Eight spin-½ electrons on Haldane's sphere at 2l = 7 with Coulomb repulsion in the n = 1 level, total spin 0

N = 8 spin-½ electrons share the 8 orbitals of one Landau level on a sphere, a finite shell with l = 7/2. That is the value 2l = N − 1 of the ferromagnetic ν = 1 state. With n_m the number of pairs of angular momentum 2l − m (spin triplets for odd m, singlets otherwise), and Haldane's pseudopotentials V_m as coefficients,
H = 0.8578 n₀ + 0.6127 n₁ + 0.7303 n₂ + 0.5236 n₃ + 0.4561 n₄ + 0.4213 n₅ + 0.4024 n₆ + 0.3939 n₇.
These are the rounded values for 1/r (in units of e²/εℓ) in the n = 1 Landau level, with r the chord in magnetic lengths ℓ and radius √(5/2). There is no neutralizing background. Bound the lowest energy E with total spin S = 0.

Bounds are rounded outwards (lower ones down, upper ones up), and the certificate's constant down. Gaps come from the printed numbers.

The 8 numbers n_m ≥ 0 sum to 28, of which S(S + 1)/2 + 3N(N − 2)/8 = 18 are triplets. Spread evenly over the pair states they give 16.785, the mean energy of all 1,764 states with S = S_z = 0. The best S = 0 vector in 390 occupation states (0.1 s) gives E ≤ 15.937. Gaps to the upper bound are given as shares of the 0.848 gained below that mean.

Minimizing ⟨H⟩ over mean n_m, under conditions that every state obeys, bounds E from below. The rank-k density multipole has the square G_k = 8 + 2 Σ R_k(m) n_m ≥ 0, where the 6j symbol in R_k(m) = 8(−1)^m{7/2 7/2 7−m; 7/2 7/2 k} makes it a polynomial in x = (7 − m)(8 − m)/31.5 − 1: R₁ = x, R₂ = (63 x² + 2 x − 21)/40. The spin density gives G′_k = 24 + 2 (Σ_triplet − 3 Σ_singlet) R_k n_m ≥ 0.
With G₁ alone, the minimum 14.946 has n₁ = 157/9, n₅ = 5/9 and n₆ = 10, where R₁ ≈ 0.333, −0.810, −0.937 and G₁ = 0.
With G₁, …, G₃ alone, the minimum 14.951 has n₁ ≈ 14.74, n₄ ≈ 9.73, n₅ ≈ 3.26 and n₆ ≈ 0.271, where R₃ ≈ −0.515, 0.403, −0.048, −0.619 and G₁ = G₃ = 0.
With G₁, …, G₄ alone, the minimum 15.296 has n₀ ≈ 1.10, n₁ ≈ 12.17, n₃ ≈ 5.83, n₄ ≈ 4.89 and n₆ ≈ 4.01, where R₄ ≈ 0.071, −0.333, 0.111, −0.437, 0.365 and G₁ = G₃ = G₄ = 0.
With G₁, …, G₅ alone, the minimum 15.330 has n₀ ≈ 1.33, n₁ ≈ 11.95, n₃ = 62/11, n₄ ≈ 4.69, n₅ ≈ 0.416 and n₆ = 322/81, where R₅ ≈ 0.016, −0.124, −0.446, −0.013, 0.524, −0.048 and G₁ = G₃ = G₄ = G₅ = 0.
Each row gives the bound, and the multipole that its minimum violates most (relative to its constant term), both from unrounded n_m.
conditions | E ≥ | gap | worst multipole | time
G_k, k ≤ 1 | 14.946 | 117% | G₃ = −22 | <1 ms
G_k, k ≤ 2 | 14.946 | 117% | G₃ = −22 | <1 ms
G_k, k ≤ 3 | 14.951 | 116% | G₄ = −12 | <1 ms
G_k, k ≤ 4 | 15.296 | 76% | G′₂ = −12 | <1 ms
G_k, k ≤ 5 | 15.330 | 72% | G′₂ = −12 | <1 ms
all G_k, G′_k | 15.374 | 66% | all ≥ 0 | 3 ms
Onsager's choice, subtracting the potential's own multipole expansion, gives 15.177 (gap 90%).

A rounded certificate for the full linear program subtracts
0.128 G₁ + 0.0246 G₃ + 0.0644 G₄ + 0.0224 G₅ + 0.0052 G′₂ − 0.0484 (triplets − 18)
from H, leaving the constant −2.91120 and pair energies ≥ 0.65297. So E ≥ 28·0.65297 − 2.91120 ≥ 15.371. The best trial state's excess of 0.566 over that sits, by unrounded values, in G₄ (32%), G₃ (26%), n₅ (21%), G′₂ (11%) and G₅ (10%). The unrounded certificate, which isn't printed, proves the stronger 15.374.

For cubic O, O†O + OO† has no three-body part, so it constrains the n_m too. Its positivity for O = a†a†a† (T1: 16 blocks up to 3×3, 30 ms) gives 15.690 (gap 29%). Adding O = a†a†a (T2: 21 blocks up to 8×8, 80 ms) gives 15.734 (gap 24%). In all, 15.734 ≤ E ≤ 15.937, with the lower bound from the run with T2, whose own certificate isn't printed.

The mean n_m at each optimum, and the structure factor from all the unrounded n_m (uncertified):
m | x | spread evenly | linear program | + T1, T2 | best trial
0 | 0.78 | 4.17 | 0.40 | 1.20 | 3.03
1 | 0.33 | 8.36 | 12.43 | 10.61 | 8.26
2 | −0.05 | 3.06 | 1.18 | 2.42 | 1.75
3 | −0.37 | 5.79 | 5.19 | 5.38 | 5.70
4 | −0.62 | 1.94 | 5.53 | 4.00 | 4.57
5 | −0.81 | 3.21 | 0 | 1.73 | 2.81
6 | −0.94 | 0.83 | 2.89 | 2.38 | 0.65
7 | −1.00 | 0.64 | 0.38 | 0.28 | 1.23
G_k/8 for k = 1, …, 7, linear program: 0, 0.17, 0, 0, 0, 1.09, 1.67.
+ T1, T2: 0.00, 0.29, 0.22, 0.26, 0.41, 0.80, 1.31.
Best trial: 0.00, 0.78, 0.73, 0.35, 0.32, 1.13, 0.64.

The same conditions, spin by spin:
S | E ≥ | E ≤
0 | 15.734 | 15.937
1 | 15.678 | 15.861
2 | 15.567 | 15.692
3 | 15.400 | 15.483
4 | 15.177 | 15.178
So the ground state has S = 4.